Consistent marginals for the cluster chain in a field

Each site n ∈ ℤ has a spin ½, with Pauli matrices Xₙ, Yₙ, Zₙ, and

H = Σₙ [−XₙZₙ₊₁Xₙ₊₂ − 0.5 Zₙ].

Bound the ground-state energy per site, e, by requiring a cluster's density matrix to look translation invariant.

Gaps and percentages come from the printed, rounded numbers.

On sites 1…5, sharing each term equally among its copies gives

K = −(1/3) (X₁Z₂X₃ + X₂Z₃X₄ + X₃Z₄X₅) − (1/10) (Z₁ + Z₂ + Z₃ + Z₄ + Z₅),

whose translates add up to H. The sectors of K begin at −1.10113 for even parity of the number of steps down from all spins up and −1.085 for odd. So e ≥ −1.1012 (bounds are verified and rounded outwards). Averaged over translations, the true state has the same reduced density matrix (marginal) on sites 1…4 and on 2…5, and minimizing ⟨K⟩ under that condition raises the bound to −1.0774. To see what matters, each row below requires one more operator to have the same mean on all its copies in the cluster. Each was picked for its gain and simplicity, from up to 13 tried at that step.

operator | copies' means in the previous optimal density matrix | e ≥ | part of the full gain so far
ZₙZₙ₊₂ | 0.37, 1.00, 0.37 | −1.0842 | 71%
Zₙ | 0.41, 0.36, 0.27, 0.36, 0.41 | −1.0774 | 100%

The multipliers of these conditions add terms that cancel between translates. Rounded, they give the certificate

K′ = −0.333 X₁Z₂X₃ − 0.334 X₂Z₃X₄ − 0.333 X₃Z₄X₅ − 0.058 Z₁ − 0.096 Z₂ − 0.192 Z₃ − 0.096 Z₄ − 0.058 Z₅ − 0.013 Z₁Z₃ + 0.026 Z₂Z₄ − 0.013 Z₃Z₅.

The sectors of K′ begin at −1.0771 for even parity and −1.0779 for odd. So e ≥ −1.0779. The last row's −1.0774 uses the multipliers before rounding, in a separate certificate.

On sites 1…7, equal shares give −1.0813, and equal marginals on 1…6 and on 2…7 give −1.0679.

operator | copies' means in the previous optimal density matrix | e ≥ | part of the full gain so far
Zₙ | 0.38, 0.44, 0.23, 0.31, 0.23, 0.44, 0.38 | −1.0720 | 69%
XₙZₙ₊₁Xₙ₊₂ | 0.917, 0.921, 0.904, 0.921, 0.917 | −1.0679 | 100%

Rounded, the multipliers of these conditions give

K″ = −0.25 X₁Z₂X₃ − 0.5 X₃Z₄X₅ − 0.25 X₅Z₆X₇ − 0.05 Z₁ − 0.2 Z₃ − 0.2 Z₅ − 0.05 Z₇.

The sectors of K″ begin at −1.0680004 for even parity and −1.0680004 for odd. The lowest is a root of 40λ³ + 12λ² − 30λ + 3. So e ≥ −1.06801. The last row's −1.0679 uses the multipliers before rounding, in a separate certificate.

Matrix-product states of bond dimension χ give e ≤ −1.06249 (χ = 2), −1.0630 (χ = 4) and −1.0635 (χ = 8 to 32). The best product state found has −0.7813, so the correlation energy is about 0.2822. The table's three lower bounds impose no condition, equal means for the terms of H, and equal marginals. The gap from the third to −1.0635 is given relative to the correlation energy.

cluster | states | no condition | terms of H | marginals | gap | time
1, 2, 3 | 8 | −1.221 | −1.119 | −1.119 | 20% | 0.03 s
1…4 | 16 | −1.119 | −1.119 | −1.119 | 20% | 0.4 s
1…5 | 32 | −1.1012 | −1.0774 | −1.0774 | 4.9% | 0.03 s
1…6 | 64 | −1.086 | −1.0774 | −1.0774 | 4.9% | 0.06 s
1…7 | 128 | −1.0813 | −1.0679 | −1.0679 | 1.6% | 0.4 s

Hence −1.0679 ≤ e ≤ −1.0635. The lower bound comes from the marginals on sites 1…7, by a separate certificate that is not printed. On sites 1…7, operators outside H add nothing to the digits of −1.0679.

uncertified mean | optimum on 5 spins | on 7 | trial state
XₙZₙ₊₁Xₙ₊₂ | 0.911 | 0.922 | 0.934
Zₙ | 0.333 | 0.291 | 0.259
ZₙZₙ₊₂ | 0.333 | 0.189 | 0.098

The optimum has entropy 0.92 bits on sites 1…5 but 1.84 on 1…4, a drop that no translation-invariant state can have. On 1…7 the drop is 0.94 bits.

With coefficient g on O = Zₙ, equal marginals within sites 1…6 and freshly optimized trial states with χ ≤ 16 give:

g | e ≥ | e ≤ | product state | gap | ⟨O⟩ at the optimum | in the trial state
−0.25 | −1.0176 | −1.0156 | −0.6328 | 0.52% | 0.148 | 0.126
−0.5 | −1.0774 | −1.0635 | −0.7813 | 4.9% | 0.333 | 0.259
−0.75 | −1.185 | −1.146 | −0.945 | 19% | 0.518 | 0.409
−1 | −1.334 | −1.273 | −1.125 | 41% | 0.667 | 0.636
−1.5 | −1.716 | −1.671 | −1.531 | 32% | 0.837 | 0.877